23 + 3 unequal charges on the sphere S² with the Yukawa repulsion exp(−2r)/r

26 classical particles lie on the unit sphere in ℝ³: 23 of kind A with charge q = 1 and 3 of kind B with charge q = 10. A pair at chord distance r has the energy qq′ times exp(−2r)/r. Enclose the lowest total energy E₀.

Bounds are rounded outwards (lower ones down, upper ones up). Unless stated otherwise, gaps come from the printed bounds.

Write exp(−2r)/r as f(t), with t = x·y = 1 − r²/2. The zonal polynomials of S² are P₁ = t, P₂ = (3t² − 1)/2, P₃ = (5t³ − 3t)/2, P₄ = (35t⁴ − 30t² + 3)/8, … By the addition theorem, Σ_ij z_i z_j P_k(t_ij) ≥ 0 for any weights z.

First take z = q. Then any h = Σ c_k P_k ≤ f with c₁, c₂, … ≥ 0 gives E₀ ≥ [2809c₀ − 323h(1)]/2, as Σq = 53 and Σq² = 323. That is the Delsarte–Yudin problem for M = 2809/323 ≈ 8.697 equal particles. If their low multipoles vanished, a particle's partners would have Σ t^j = M⟨t^j⟩ − 1, with the uniform average ⟨t^j⟩, that is −1, 1.8989, −1, 0.7393, … The best h of degree m touches f at the nodes t of their Gauss or Radau rule, with weights w, and proves 161.5 Σ w f. The table uses the unrounded t and w.
m | t (w) | f(t) | lower bound
1 | −0.130 (7.7) | 0.03290 | 40.8
2 | −1 (1.79), 0.134 (5.9) | 0.009158, 0.05468 | 54.7
3 | −0.699 (3.19), 0.274 (4.5) | 0.01358, 0.07447 | 61.1

A single h touches f at the same t for all pairs, whatever their charges. Instead give pairs of the kinds a and b their own h_ab = c_ab + Σ G_k[a, b] P_k ≤ f. If the matrices G_k are positive semidefinite, each multipole term T_k = ½ Σ_ij q_i q_j G_k[a_i, a_j] P_k(t_ij) is nonnegative, and E is a constant plus Σ_pairs qq′(f − h_ab) + Σ T_k. A certificate of degree 4, checked in interval arithmetic, is
h_AA = 0.11225 + 0.2478 P₁ + 0.2384 P₂ + 0.1762 P₃ + 0.0825 P₄
h_AB = 0.09105 + 0.155 P₁ + 0.1108 P₂ + 0.0492 P₃ + 0.0115 P₄
h_BB = 0.06675 + 0.097 P₁ + 0.0515 P₂ + 0.0138 P₃ + 0.0017 P₄
The G_k pass an exact positivity test, with determinants 1.2×10⁻⁵, 9.6×10⁻⁷, 1.1×10⁻⁵, 8.0×10⁻⁶. The constant is qq′c_ab for each pair, less ½q² Σ_k G_k[a, a] for each particle:
E₀ ≥ 253 × 0.11225 + 690 × 0.09105 + 300 × 0.06675 − 11.5 × 0.7449 − 150 × 0.164 = 78.0824.

Semidefinite programs give the best certificates. The middle columns are the dual optimum's nearest shell with at least 0.05 partners, as t (partners), and are uncertified.
degree | A around A | A around B | B around B | lower bound | seconds
1 | 0.056 (22) | −0.113 (23) | −0.302 (2) | 42.5 | 0.07
2 | 0.392 (17.95) | 0.154 (15.92) | −0.148 (2) | 59.7 | 0.1
4 | 0.707 (9.15) | 0.322 (12.76) | −0.082 (1.42) | 78.27 | 0.1
6 | 0.787 (5.5) | 0.438 (11.35) | −0.072 (0.25) | 84.53 | 0.3
9 | 0.824 (3.98) | 0.493 (9.29) | −0.5 (2) | 86.891 | 0.3
15 | 0.823 (3.98) | 0.503 (8.83) | −0.46 (1.76) | 86.970 | 0.5
24 | 0.823 (3.98) | 0.504 (8.8) | −0.463 (1.77) | 86.972 | 1.3

The best of 800 numerical descents (point group Cs) has its nearest pairs in these ranges (up to four in a row).
pairs | t (partners) | energy of all such pairs
A around A | 0.86 to 0.79 (3.83), 0.55 to 0.29 (4.87), 0.02 to −0.59 (9.39), −0.65 to −0.89 (3.39) | 33.211
A around B | 0.53 to 0.41 (9.33), 0.09 to −0.08 (6), −0.41 to −0.56 (3.67), −0.63 (0.33) | 48.136
B around B | −0.43 to −0.45 (2) | 5.865
So 86.972 ≤ E₀ ≤ 87.212. Relative to the upper bound, the gap is 30% with a single h of degree 3, and with matrices 51% at degree 1, 32% at 2, 10% at 4, 3.1% at 6, 0.37% at 9, 0.28% at 15 and 0.28% at 24.

From unrounded values, the last gap comes from f − h on AA pairs (28%), f − h on AB pairs (17%), T₁₀ (10%), T₇ (8%) and other terms, each no larger (37% in all). In the degree-24 certificate, the top eigenvectors of G₁, G₂, …, times the charges, weight a B 5.39, 3.85, 2.17, 0.61, −0.61, −1.28, −1.31, −0.7 times as much as an A, against the charge ratio 10.